Spectral gap of a quantum graph with seven vertices and 13 wires

The wires are AB, AG, BC, BE, CF, EG of length 1; AE, BD, CD of length 2; CG, DF, DG, FG of length 3. The Hamiltonian is −d²/dx², with ψ continuous and outgoing slopes that add up to zero at each vertex, so λ₁ = 0. Bound the gap λ₂. Does an extra wire raise it or lower it?

Bounds are rounded outwards (lower ones down, upper ones up). Percentages and ratios come from the printed bounds.

No single cut disconnects the graph, so rearrangement compares it with a ring of the same length 24: λ₂ ≥ π²/144 ≥ 0.0685.

From above, take ψ linear on each wire, with A = 10, B = 4, C = −4, D = −9, E = 10, F = −9, G = 7.

wire | ℓ | ∫ψ′² | ∫ψ | ∫ψ²
AB | 1 | 36 | 7 | 52
AE | 2 | 0 | 20 | 200
AG | 1 | 9 | 17/2 | 73
BC | 1 | 64 | 0 | 16/3
BD | 2 | 169/2 | −5 | 122/3
BE | 1 | 36 | 7 | 52
CD | 2 | 25/2 | −13 | 266/3
CF | 1 | 25 | −13/2 | 133/3
CG | 3 | 121/3 | 9/2 | 37
DF | 3 | 0 | −27 | 243
DG | 3 | 256/3 | −3 | 67
EG | 1 | 9 | 17/2 | 73
FG | 3 | 256/3 | −3 | 67
all | 24 | 487 | −2 | 1043

With its mean removed, λ₂ ≤ 487/(1043 − (−2)²/24) = 2922/6257 ≤ 0.4670.

On all such functions, ∫ψ′² − 0.45∫ψ² has the diagonal (1.9, 2.75, 1.783, 0.1667, 1.9, 0.6167, 1.35) and the off-diagonals −1.075 for ℓ = 1, −0.65 for ℓ = 2 and −0.5583 for ℓ = 3. Of its pivots 1.90, 2.14, 1.24, −0.797, 1.55, 1.31, 0.328, one is negative, so these functions' gap exceeds 0.45. The rest of a general ψ vanishes at the vertices, adds its energy without a cross term, and costs at least π²/9. By Cauchy–Schwarz, 1/λ₂ ≤ 1/0.45 + 9/π², so λ₂ ≥ 0.3190. Dividing the wires into equal elements, the same two arguments give:

length | nodes | lower | upper | width/upper | time
1 | 18 | 0.394 | 0.411 | 4.1% | 2 ms
1/2 | 42 | 0.3964 | 0.4006 | 1.0% | 4 ms
1/4 | 90 | 0.3970 | 0.3981 | 0.28% | 8 ms
1/8 | 186 | 0.39716 | 0.39742 | 0.065% | 30 ms

On a wire of length ℓ, a solution of energy k² is fixed by its end values, which allows an exact count. The number of levels below k² is Σ⌊kℓ/π⌋ plus the number of negative Gaussian pivots of the vertex matrix with diagonal Σ cot kℓ and off-diagonals −1/sin kℓ.

Here every kℓ is below π, so only the pivots count.

k | pivots, A to G | count
0.63024 | 3.06, 3.49, 1.91, −1.61, 2.14, 1.95, 0.00025 | 1
0.63025 | 3.06, 3.49, 1.91, −1.61, 2.14, 1.95, −0.00028 | 2

The count alone gives 0.397202 ≤ λ₂ ≤ 0.397216, and its lower bound is 5.8 times the first one.

An extra wire adds both a connection and some length. The same count is repeated for four of the 21 pairs of vertices, starting where the trial ψ differs most.

added | ℓ | trial ψ at its vertices | new λ₂ ≥ | new λ₂ ≤ | change of midpoint
AD | 1 | 10, −9 | 0.49182 | 0.49183 | +24%
AD | 3 | 10, −9 | 0.43440 | 0.43441 | +9.4%
AD | 8 | 10, −9 | 0.16533 | 0.16534 | −58%
AC | 1 | 10, −4 | 0.44817 | 0.44818 | +13%
AC | 3 | 10, −4 | 0.40002 | 0.40003 | +0.71%
AC | 8 | 10, −4 | 0.16484 | 0.16485 | −58%
AB | 1 | 10, 4 | 0.39350 | 0.39351 | −0.93%
AB | 3 | 10, 4 | 0.34127 | 0.34128 | −14%
AB | 8 | 10, 4 | 0.14835 | 0.14836 | −63%
EG | 1 | 10, 7 | 0.37950 | 0.37951 | −4.5%
EG | 3 | 10, 7 | 0.32928 | 0.32929 | −17%
EG | 8 | 10, 7 | 0.14891 | 0.14892 | −63%

Among these, the largest rise is 24%, for AD of length 1, and the largest fall is 63%, for AB of length 8.